An exciton in a spherical nanocrystal

An electron (1) and a hole (2) have the mass ratio m₂/m₁ = 3. In excitonic units, without image forces, H = −0.375∇₁² − 0.125∇₂² − 1/r₁₂, in the continuum ball r < 0.5, with ψ = 0 at its wall. Enclose E, the lowest L = 0 level.

Bounds are rounded outwards (lower ones, floors and orbital energies down, and upper ones and Ritz values up). Gaps and differences come from the printed numbers.

With T₁ and T₂ the kinetic terms, 0.2T₁ + 0.01T₂ − 1/r₁₂ is hydrogen-like with 1/μ = 0.1525, so it's at least −μ/2 ≥ −3.28. The rest, with 0.8T₁ and 0.99T₂, has independent particles. Their orbitals, bounded by local energies and named as in hydrogen, put floors under the first levels. The last column is an estimate from above, from the largest basis below.
level | orbitals | their energies | floor | Ritz value
1 | 1s 1s | 11.84, 4.88 | 13.44 | 16.01
2 | 1s 2s | 11.84, 19.54 | 28.10 | 30.88
3 | 2p 2p | 24.22, 9.99 | 30.93 | 36.53
4 | 2s 1s | 47.37, 4.88 | 48.97 | 55.36
5 | 2p 3p | 24.22, 29.54 | 50.48 | 56.55
Given a floor ρ under level 2, Temple's inequality is E ≥ ⟨H⟩ − variance/(ρ − ⟨H⟩) for ⟨H⟩ < ρ. Lehmann's method optimizes it, and can use any later floor that exceeds the previous level's Ritz value, as at levels 2, 3 and 4.

Let x₁, x₂ and x₁₂ be the distances in units of the radius. Trial functions are (1 − x₁)(1 − x₂) times a polynomial Q in them.
Q = 1 has, in the unit ball, ⟨−½∇₁²⟩ = 5, ⟨−½∇₂²⟩ = 5 and ⟨1/x₁₂⟩ = 25/14. In H these count 3, 1 and −2 times. So ⟨H⟩ ≈ 15.000 + 5.000 − 3.571, and E ≤ 16.43. With variance 56.99, Temple subtracts 56.99/11.67: E ≥ 11.54, which is weaker than level 1's floor.
Q = 5 + x₁ − 2x₁₂ has ⟨−½∇₁²⟩ = 39677/7870, ⟨−½∇₂²⟩ = 20042/3935 and ⟨1/x₁₂⟩ = 47359/23610. So ⟨H⟩ ≈ 15.125 + 5.093 − 4.012, and E ≤ 16.21. With variance 30.45, Temple subtracts 30.45/11.89: E ≥ 13.64.
Q = 17 + 21x₁ + 17x₂ − 11x₁₂ − 15x₁² − 4x₁x₂ − 18x₂² − 2x₁x₁₂ + 3x₂x₁₂ + 3x₁₂² has ⟨−½∇₁²⟩ ≈ 4.96810, ⟨−½∇₂²⟩ ≈ 4.99769 and ⟨1/x₁₂⟩ ≈ 1.94653. So ⟨H⟩ ≈ 14.904 + 4.998 − 3.893, and E ≤ 16.01. With variance 0.6098, Temple subtracts 0.6098/12.09: E ≥ 15.95.

All Q up to a given degree, with gaps relative to ⟨1/r₁₂⟩ ≈ 3.91:
degree | functions | level whose floor is used | Lehmann lower | Ritz upper | relative gap | seconds, given the integrals
0 | 1 | 2 | 11.5 | 16.43 | 1.3 | 0.008
1 | 4 | 2 | 14.2 | 16.20 | 0.51 | 0.01
2 | 10 | 4 | 15.990 | 16.0085 | 0.0047 | 0.01
3 | 20 | 4 | 16.0026 | 16.00617 | 9.1e-4 | 0.02
4 | 35 | 4 | 16.00558 | 16.005713 | 3.4e-5 | 0.02
5 | 56 | 4 | 16.005675 | 16.0057014 | 6.8e-6 | 0.02
7 | 120 | 4 | 16.0056968 | 16.00569980 | 7.7e-7 | 0.03
9 | 220 | 4 | 16.00569920 | 16.00569972 | 1.3e-7 | 0.07
The first of these printed bounds to beat the floor 13.44 is at degree 1.

At degree 5, keeping only some powers of x₁₂, with the best Ritz value standing for E:
powers | functions | Lehmann | Ritz | E − Lehmann | Ritz − E
0 only | 21 | 15.62 | 16.13 | 0.39 | 0.12
0, 2, 4 | 34 | 15.89 | 16.022 | 0.12 | 0.016
0, 1 | 36 | 15.985 | 16.0102 | 0.021 | 0.0045

The best function's kinetic energies are 14.91 and 5.001 (uncertified). First-order theory gives π²/0.5 − 1.78607/0.5 ≈ 16.167, which misses a correlation energy of 0.16. As the radius varies:
radius | lower | upper
0.3 | 48.7209 | 48.7210
0.4 | 26.2183 | 26.2184
0.5 | 16.0056 | 16.0057
0.6 | 10.5672 | 10.5673